Rydberg blockade on a 35-site patch of the square lattice, at detuning Δ = 2

35 atoms sit on a square grid of spacing 1 (dots are empty):
  .  .  1  2  3  .
  4  5  6  7  8  9
 10 11 12 13 14 15
 16 17 18 19 20  .
 21 22 23 24 25 26
 27 28 29 30 31 32
  .  . 33 34 35  .
A radius of 2.1 blockades 149 pairs. No such pair may be doubly excited. In units of half the Rabi frequency, H = −Σ σˣᵢ − Δk on the allowed configurations, where k counts excited atoms and Δ = 2. Bound the lowest energy E₀.

Bounds, including those on Hψ/ψ, ⟨k⟩ and the cliques' levels, are rounded outwards (lower ones down, upper ones up). Widths come from the printed bounds.

Keeping the blockade only inside the cliques {1,5,6,7,12}, {2,3}, {4,10,11,16}, {8,9,14,15}, {13,18,19,20,24}, {17,21,22,23,28}, {25,26,31,32}, {27,29}, {30,33,34,35} enlarges the space, which can only lower the energy. Each clique is then a superatom whose drive grows as √size, with lowest level −(2 + √(4 + 4×5))/2 > −3.45, −(2 + √(4 + 4×4))/2 > −3.237 and −(2 + √(4 + 4×2))/2 > −2.733, so E₀ ≥ −3×3.45 − 4×3.237 − 2×2.733 = −28.764.

Off-diagonal elements are ≤ 0, so E₀ ≥ min Hψ/ψ for any ψ > 0 (Barta). The N(k) configurations with k excitations leave at most F(k) atoms free to be excited. Take ψ = 0.76ᵏ. Then Hψ/ψ (last column) is lowest for an excited set that leaves the most free:
k | N | such a set | its free atoms | F | −k/0.76 − 2k − 0.76F ≥
0 | 1 | {} | {1…35} | 35 | −26.6
1 | 35 | {4} | {1,2,3,7,8,9,12,13,14,15,17…35} | 29 | −25.36
2 | 446 | {2,9} | {4,5,10,11,12,16…35} | 25 | −25.64
3 | 2638 | {1,4,9} | {13,17…35} | 20 | −25.15
4 | 7676 | {1,4,9,13} | {17,21,22,23,25…35} | 15 | −24.67
5 | 10,869 | {2,9,20,32,34} | {4,5,10,11,12,16,17,21,22,23,27,28} | 12 | −25.7
6 | 6993 | {1,4,9,13,17,27} | {25,26,30…35} | 8 | −25.98
7 | 1707 | {1,4,9,13,17,26,27} | {30,33,34,35} | 4 | −26.26
8 | 82 | {1,4,8,17,24,27,32,33} | {} | 0 | −26.53
So this ψ gives E₀ ≥ −26.60. From above, ψ = 1ᵏ weights the rows by N×1ᵏ ≈ 1, 35, 446, 2638, 7676, 10,869, 6993, 1707, 82. The unrounded weights give ⟨k⟩ ≥ 4.875, so E₀ ≤ −(2 + 2/1)⟨k⟩ ≤ −19.50.

Now let ψ be any function of k. Barta gives E₀ ≥ −25.81 if every ratio r(k) = ψ(k+1)/ψ(k) has F(k)r(k) ≤ 25.81 − 2k − k/r(k−1). Rounding each down:
  r(0) = 25.81/35 → 0.7374
  r(1) = (25.81 − 2 − 1/0.7374)/29 → 0.7742
  r(2) = (25.81 − 4 − 2/0.7742)/25 → 0.769
  r(3) = (25.81 − 6 − 3/0.769)/20 → 0.7954
  r(4) = (25.81 − 8 − 4/0.7954)/15 → 0.852
  r(5) = (25.81 − 10 − 5/0.852)/12 → 0.8284
  r(6) = (25.81 − 12 − 6/0.8284)/8 → 0.8208
  r(7) = (25.81 − 14 − 7/0.8208)/4 → 0.8204
and finally 25.81 − 16 − 8/0.8204 ≈ 0.059 ≥ 0. This is a tridiagonal eigenproblem with squared off-diagonals (k+1)F(k) = 35, 58, 75, 80, 75, 72, 56, 32. Rayleigh's upper bound replaces F(k) by its mean (k+1)N(k+1)/N(k), giving 35, 2²×446/35 ≈ 51.0, 3²×2638/446 ≈ 53.2, 4²×7676/2638 ≈ 46.6, 5²×10869/7676 ≈ 35.4, 6²×6993/10869 ≈ 23.2, 7²×1707/6993 ≈ 12.0, 8²×82/1707 ≈ 3.07.

Barta's and Rayleigh's bounds, each optimized separately, with parameters counted after symmetry and widths relative to the 5.1082 that driving provably gains below −16:
  ψ(k), from the two tridiagonal eigenvalues (8 parameters): [−25.8048, −19.6858], 120%
  a factor per excited atom (20 parameters, 0.5 s): [−26.0713, −20.7839], 104%
  × a function of k (27 parameters, 1 s): [−24.3330, −20.8160], 69%
  × a factor per free atom (47 parameters, 2 s): [−22.2482, −21.0237], 24%
  eigenvector (all 30,447 configurations, 0.2 s): [−21.1083, −21.1082]

Eigenvectors also give E₀ ≥ −19.6868 at Δ = 1.75 and −22.6432 at 2.25. By concavity in Δ, the ground state's ⟨k⟩ lies between 4(21.1082 − 19.6868) = 5.6856 and 4(22.6432 − 21.1082) = 6.14.